Ten s and d bosons between the U(5) and SU(3) limits: the lowest L = 0 level

In the interacting boson model of a nucleus, ten bosons occupy one s and five d states. With n_d the number of d bosons, d̃_m = (−1)^m d_(−m) and T_k = [d† × d̃] coupled to rank k,
H = 35 n_d − Q·Q, Q = d†s + s†d̃ − (√7/2) T₂,
in units of the quadrupole strength. Bound E, the lowest energy with angular momentum L = 0.

After allowing for any numerical error, bounds are rounded outwards (lower ones down, upper ones up), and gaps come from the printed numbers. In the pair matrices, diagonal elements are rounded down, and the others away from zero.

Q is a generator of SU(3), and Q·Q = C/2 − 3L(L + 1)/8, with the Casimir C = λ² + μ² + λμ + 3λ + 3μ. So at L = 0, H = f − 0.5 C, with f = 35 n_d, and E is at least the sum of the parts' minima. Here f ≥ 0. With C ≤ 20·23 (at λ = 20, μ = 0), E ≥ 0 − 230 ≥ −230.00.

H is also a sum over 45 pairs, once one-body terms are shared among 9 partners. On the pair states (s², d²) of spin 0, (sd, d²) of spin 2 and d² of spin 4, the pair Hamiltonian, rounded so that its lowest eigenvalues can only fall, is [−1.1112, −4.4722; −4.4722, 3.6666], [1.0277, 3.7417; 3.7417, 7.9166] and 6.1666, with lowest eigenvalues ≥ −3.7926, −0.6136 and 6.1666. So E ≥ 45·(−3.7926) ≥ −170.67. Fixing ⟨L·L⟩ = 0 gives −106.94. That optimum is no state, since its unrounded moments give ⟨|d†s − s†d̃|²⟩ ≈ −53 and ⟨T₃·T₃⟩ ≈ −5.9.

Squares of one-body operators can't be negative, so they can be subtracted from H first, as can any multiple of L·L, which vanishes in this sector. The best choice, rounded, is O₁†·O₁ + 0.803 L·L, with O₁ = −0.45 d†s + s†d̃ + 0.42 (√7/2) T₂. The pair matrices become [−1.3362, −2.4597; −2.4597, 11.3237], [−0.968, 3.3095; 3.3095, 11.5054] and −1.7953, with lowest eigenvalues ≥ −1.7974, −1.7917 and −1.7953. So E ≥ 45·(−1.7974) ≥ −80.89. Unrounded, the bound is −80.81. Reoptimized, it falls to −91.81 without the squares of rank 2, while any other one kind can be left out to these digits.

The lowest L = 0 states of the three symmetry limits, and diagonalization (203 states), give upper bounds. The relaxations' moments are uncertified.
source | bound on E | ⟨n_d⟩ | ⟨n_d²⟩ | ⟨Q·Q⟩
U(5) vibrator | ≤ −49.99 | 0 | 0 | 50.00
O(6) γ-soft rotor | ≤ −16.86 | 4.09 | 19.64 | 160.05
SU(3) rotor | ≤ −8.94 | 6.32 | 42.35 | 230.00
diagonalization | ≤ −78.15 | 1.72 | 5.76 | 138.38
with squares (30 ms) | ≥ −80.81 | 1.89 | 7.00 | 146.84
pairs and L·L (20 ms) | ≥ −106.94 | 1.46 | 14.64 | 158.18
So −80.81 ≤ E ≤ −78.15, with the lower bound from the unrounded squares, which aren't printed. Relative to the quadrupole energy 138.38, the gaps are 110% for the separate Casimirs, 21% for pairs with ⟨L·L⟩ fixed and 1.9% with squares.

Two lower bounds and the upper bound, for even L up to 8:
L | Casimirs | with squares | E ≤
0 | −230.00 | −80.81 | −78.15
2 | −192.75 | −75.97 | −67.18
4 | −152.50 | −64.56 | −49.60
6 | −109.25 | −46.43 | −25.99
8 | −63.00 | −21.53 | 3.09
E(2) − E(0) lies between 2.18 and 13.63, and the ratio [E(4) − E(0)]/[E(2) − E(0)] between 1.19 and 13.10.